Testing a bound from the variance for a linear rotor in an axial field

(a) A linear rotor has H = L² + V with V = 16 cos θ − 6 cos³θ, in units of its rotational constant. E₀ is its lowest energy. The ground state has no node, so work among functions of θ alone. Here ∇²ψ = ψ″ + ψ′ cot θ, with weight sin θ. With c = cos θ ∈ [−1, 1], V = 16c − 6c³. The state ψ = 1 + c/2 has mean energy η and variance σ². Let C = η − σ. Prove or refute the claim E₀ ≥ C.
(b) As in (a), with V = 16 cos θ − 16 cos³θ (which becomes 16c − 16c³).

Bounds are rounded outwards (lower ones down, upper ones up), energy variances are rounded up, and in the proof C is rounded towards E₀. Gaps and percentages come from the rounded numbers as printed.

(a) For ψ = 1 + c/2, (H − 4)ψ = −3c⁴ − 6c³ + 8c² + 15c − 4. Averaging over the normalized measure, ⟨cⁿ⁺²⟩/⟨cⁿ⟩ = (n + 1)/(n + 3) and odd moments vanish, so ⟨c²⟩ = 1/3, ⟨c⁴⟩ = 1/5, ⟨c⁶⟩ = 1/7 and ⟨c⁸⟩ = 1/9. Then
  ‖ψ‖² = ⟨c²/4 + c + 1⟩ = 1/12 + 1 = 13/12
  (ψ, (H − 4)ψ) = ⟨−3c⁵/2 − 6c⁴ − 2c³ + 31c²/2 + 13c − 4⟩ = −6/5 + 31/6 − 4 = −1/30
  ‖(H − 4)ψ‖² = ⟨9c⁸ + 36c⁷ − 12c⁶ − 186c⁵ − 92c⁴ + 288c³ + 161c² − 120c + 16⟩ = 1 − 12/7 − 92/5 + 161/3 + 16 = 5308/105
so η = 4 + (−1/30)/(13/12) = 258/65 and σ² = (5308/105)/(13/12) − (2/65)² < 46.7. Exactly, σ² = 1380052/29575, so C = 258/65 − √(1380052/29575) > −2.87. Some point of the spectrum lies within σ of η, but it need not be the lowest.

Take ψ = 1 − 2c, so that ψ′ = 2 sin θ. Averaging over the normalized measure, ⟨cⁿ⁺²⟩/⟨cⁿ⟩ = (n + 1)/(n + 3) and odd moments vanish, so ⟨c²⟩ = 1/3 and ⟨c⁴⟩ = 1/5. Then
  norm = ⟨4c² − 4c + 1⟩ = 4/3 + 1 = 7/3
  kinetic = ⟨−4c² + 4⟩ = −4/3 + 4 = 8/3
  potential = ⟨−24c⁵ + 24c⁴ + 58c³ − 64c² + 16c⟩ = 24/5 − 64/3 = −248/15
and E₀ ≤ (8/3 − 248/15)/(7/3) = −208/35 < −5.94. That is less than C, so the claim is false.

A valid lower bound. For real W(θ), integrating ‖ψ′ + Wψ‖² by parts gives H = A†A + U, with A = d/dθ + W and U = V + div W − W², where div W = W′ + W cot θ. As A†A ≥ 0, E₀ ≥ inf U, and a number lies under U if the difference can be written with no negative term. With W = (bc + a) sin θ, U = b²c⁴ + (2ab − 6)c³ + (a² − b² + 3b)c² + (−2ab + 2a + 16)c − a² − b, and inf U is largest near a = −3.02 and b = −1.69. For W = (−17c/10 − 151/50) sin θ,
  div W = −51c²/10 − 151c/25 + 17/10 and W² = −289c⁴/100 − 2567c³/250 − 3894c²/625 + 2567c/250 + 22801/2500
  U = 289c⁴/100 + 1067c³/250 + 1413c²/1250 − 77c/250 − 18551/2500
  U + 373/50 = (c + 5/6)²[(289/100)(c − 823/8670)² + 6169/520200] + (133c/13500 + 4781/360000) ≥ 0
so E₀ ≥ −373/50 = −7.46.

So −7.46 ≤ E₀ ≤ −5.94, a gap of 57% of the zero-point energy (2.65). Numerically (uncertified) E₀ ≈ −7.409. On the same scale the lower bound misses it by 1.9%, and the upper by 55%. C ≈ −2.862 lies above the numerical E₀ by 172% of that scale. The next level in this sector is near 0.986, against η ≈ 3.97.

(b) For ψ = 1 + c/2, (H − 2)ψ = −8c⁴ − 16c³ + 8c² + 16c − 2. Averaging over the normalized measure, ⟨cⁿ⁺²⟩/⟨cⁿ⟩ = (n + 1)/(n + 3) and odd moments vanish, so ⟨c²⟩ = 1/3, ⟨c⁴⟩ = 1/5, ⟨c⁶⟩ = 1/7 and ⟨c⁸⟩ = 1/9. Then
  ‖ψ‖² = ⟨c²/4 + c + 1⟩ = 1/12 + 1 = 13/12
  (ψ, (H − 2)ψ) = ⟨−4c⁵ − 16c⁴ − 12c³ + 16c² + 15c − 2⟩ = −16/5 + 16/3 − 2 = 2/15
  ‖(H − 2)ψ‖² = ⟨64c⁸ + 256c⁷ + 128c⁶ − 512c⁵ − 416c⁴ + 320c³ + 224c² − 64c + 4⟩ = 64/9 + 128/7 − 416/5 + 224/3 + 4 = 6572/315
so η = 2 + (2/15)/(13/12) = 138/65 and σ² = (6572/315)/(13/12) − (8/65)² < 19.3. Exactly, σ² = 1707376/88725, so C = 138/65 − √(1707376/88725) > −2.27.

Take ψ = 1 − c, so that ψ′ = sin θ. Averaging over the normalized measure, ⟨cⁿ⁺²⟩/⟨cⁿ⟩ = (n + 1)/(n + 3) and odd moments vanish, so ⟨c²⟩ = 1/3 and ⟨c⁴⟩ = 1/5. Then
  norm = ⟨c² − 2c + 1⟩ = 1/3 + 1 = 4/3
  kinetic = ⟨−c² + 1⟩ = −1/3 + 1 = 2/3
  potential = ⟨−16c⁵ + 32c⁴ − 32c² + 16c⟩ = 32/5 − 32/3 = −64/15
and E₀ ≤ (2/3 − 64/15)/(4/3) = −27/10 = −2.7. That is less than C, so the claim is false.

A valid lower bound. With W = (bc² + a) sin θ, U = b²c⁶ + (2ab − b²)c⁴ + (4b − 16)c³ + (a² − 2ab)c² + (2a − 2b + 16)c − a², and inf U is largest near a = −1.59 and b = 3.06. For W = (3c² − 8/5) sin θ,
  div W = 12c³ − 46c/5 and W² = −9c⁶ + 93c⁴/5 − 304c²/25 + 64/25
  U = 9c⁶ − 93c⁴/5 − 4c³ + 304c²/25 + 34c/5 − 64/25
  U + 18/5 = (c + 1/3)²[9(c² − c/3 − 19/20)² + (1/2)(c + 41/30)² + 25/336] + (9/175)(c − 19/27)² ≥ 0
so E₀ ≥ −18/5 = −3.6.

So −3.60 ≤ E₀ ≤ −2.70, a gap of 30% of the zero-point energy (2.96). Numerically (uncertified) E₀ ≈ −3.200. On the same scale the lower bound misses it by 14%, and the upper by 17%. C ≈ −2.264 lies above the numerical E₀ by 32% of that scale. The next level in this sector is near 3.61, against η ≈ 2.12.